Magnetization steps of spins 3/2 on a pair of butterflies sharing a wing tip

All 7 sites have spin s = 3/2. H = Σ J Sᵢ·Sⱼ over 10 bonds:
J = 3 on 1–4, 2–4, 4–5, 4–6
J = 1 on 1–2, 1–3, 2–3, 5–6, 5–7, 6–7
Bound the lowest energy E(S) of each total spin. With M the total Sᶻ, which M are provably the ground state's in H − hM?

Bounds on E(S) are rounded outwards (lower ones down, upper ones up), and the largest ε is rounded up. Gaps, steps and percentages come from the printed numbers.

The polarized state has E(21/2) = 6×2.25 + 4×6.75 = 40.5. A magnon Σ uᵢS⁻ᵢ lowers this by ε if εuᵢ = Σⱼ J sⱼ(uᵢ − uⱼ). Here Σⱼ J sⱼ is 7.5 on {1,2,5,6}, 3 on {3,7} and 18 on {4}, which leads to ε(ε − 9)²(ε² − 9ε + 27/2)(ε² − 27ε + 189/2) = 0. The largest ε is the top root of ε² − 27ε + 189/2, just under 22.8675. With each spin split into 2s spins 1/2, magnons are bosons whose hard cores and SᶻSᶻ repulsion (J > 0) only raise the energy, so E(21/2 − k) ≥ 40.5 − 22.8675k, and ε is the saturation field.

For S = 15/2, split H − 7M into solvable pieces, whose minima add up to a lower bound. S(A) sums the spins on the sites A, and a ⊗ b → c gives the sizes of two spins and of their sum. M′ is a piece's own M:
  S₁·S₃ − 3M′ is least at 3/2 ⊗ 3/2 → 2: −3/4 − 3×2 = −27/4; likewise S₂·S₃, S₅·S₇ and S₆·S₇
  (1/8) S₄·S(1,2,5) − (1/2)M′ is least at 3/2 ⊗ 9/2 → 3: (1/8)×(−33/4) − (1/2)×3 = −81/32; likewise S₄·S(1,2,6), S₄·S(1,5,6) and S₄·S(2,5,6)
  (13/8) S₄·S(1,2,5,6) is least at 3/2 ⊗ 6 → 9/2: (13/8)×(−21/2) = −273/16
  (1/2) S(1,2,4)² − (5/2)M′ is least at spin 3/2: (1/2)×(15/4) − (5/2)×(3/2) = −15/8; likewise S(4,5,6)²
Bonds in several pieces get their full J: 13/8 + 1 + 3×1/8 = 3 on 1–4 (and bonds equivalent by symmetry). The pieces' fields total 3 + 5/2 + 3×1/2 = 7 on 1, 2, 5, 6; 2×3 = 6 on 3, 7; 2×5/2 + 4×1/2 = 7 on 4. The field missing on single spins costs at most 2×1×(3/2) = 3. Subtract the squares' s(s+1) terms, 45/4. The sum is −4×27/4 − 4×81/32 − 273/16 − 2×15/8 − 3 − 45/4 = −1155/16, so at M = S, E(S) ≥ −1155/16 + 7S.

A moment bound minimizes ⟨H⟩ requiring only ⟨O†O⟩ ≥ 0 for spin polynomials O of a given degree (at degree 3, scalars and vectors on connected sites), and that S² acts as S(S+1) in the moments used. From degree 2 it also uses two facts about a sector's lowest state: ⟨[H, Sᵢ·Sⱼ×Sₖ]⟩ = 0, and ⟨[O, [H, O]]⟩ ≥ 0 for O = Σ c Sᵢ·Sⱼ. At S = 15/2 the sizes are 7 (<0.1 s), 61 (<0.1 s) and 182 (0.1 s) moments. Certified bounds on E(S), with the pieces retuned for each S:
S | multiplets | magnons ≥ | pieces ≥ | degree 1 ≥ | degree 2 ≥ | degree 3 ≥ | trial ≤
19/2 | 6 | 17.632 | 16.875 | −17.312 | 17.628 | 17.632 | 17.633
17/2 | 21 | −5.235 | −3.300 | −27.048 | −2.099 | −2.091 | −2.089
15/2 | 56 | −28.103 | −19.688 | −32.842 | −18.570 | −18.562 | −18.561
13/2 | 119 | −50.970 | −25.800 | −37.852 | −23.539 | −23.416 | −23.391
11/2 | 210 | −73.838 | −31.500 | −42.136 | −27.799 | −27.679 | −27.623
9/2 | 315 | −96.705 | −35.250 | −45.725 | −31.382 | −31.258 | −31.199
7/2 | 400 | −119.573 | −38.688 | −48.640 | −34.302 | −34.192 | −34.144
5/2 | 426 | −142.440 | −40.715 | −50.895 | −36.562 | −36.481 | −36.447
3/2 | 364 | −165.308 | −42.000 | −52.501 | −38.134 | −38.116 | −38.115
1/2 | 210 | −188.175 | −42.000 | −48.068 | −35.356 | −35.311 | −35.037

Relative to the spectrum's width, about 40.5 + 38.115 = 78.615, the worst gaps to the trial energies are 195% for magnons (at S = 1/2), 8.9% for pieces (at S = 1/2), 44% for degree 1 (at S = 19/2), 0.41% for degree 2 (at S = 1/2) and 0.35% for degree 3 (at S = 1/2).

M = S is lowest wherever its trial energy − hS is below the lower bound − hS′ of every other spin S′. That proves these steps below saturation:
  M = 3/2 between h = 0 and −36.481 + 38.115 = 1.634
  M = 5/2 between h = −36.447 + 38.116 = 1.669 and −34.192 + 36.447 = 2.255
  M = 7/2 between h = −34.144 + 36.481 = 2.337 and −31.258 + 34.144 = 2.886
  M = 9/2 between h = −31.199 + 34.192 = 2.993 and −27.679 + 31.199 = 3.52
  M = 11/2 between h = −27.623 + 31.258 = 3.635 and −23.416 + 27.623 = 4.207
  M = 13/2 between h = −23.391 + 27.679 = 4.288 and −18.562 + 23.391 = 4.829
  M = 15/2 between h = −18.561 + 23.416 = 4.855 and −2.091 + 18.561 = 16.47
  M = 17/2 between h = −2.089 + 18.562 = 16.473 and 17.632 + 2.089 = 19.721
  M = 19/2 between h = 17.633 + 2.091 = 19.724 and 40.5 − 17.633 = 22.867
The widest of these, at 5/7 of the full M, spans 51% of the saturation field. With the upper and lower bounds swapped, the same test shows that S = 1/2 is never lowest at any h ≥ 0.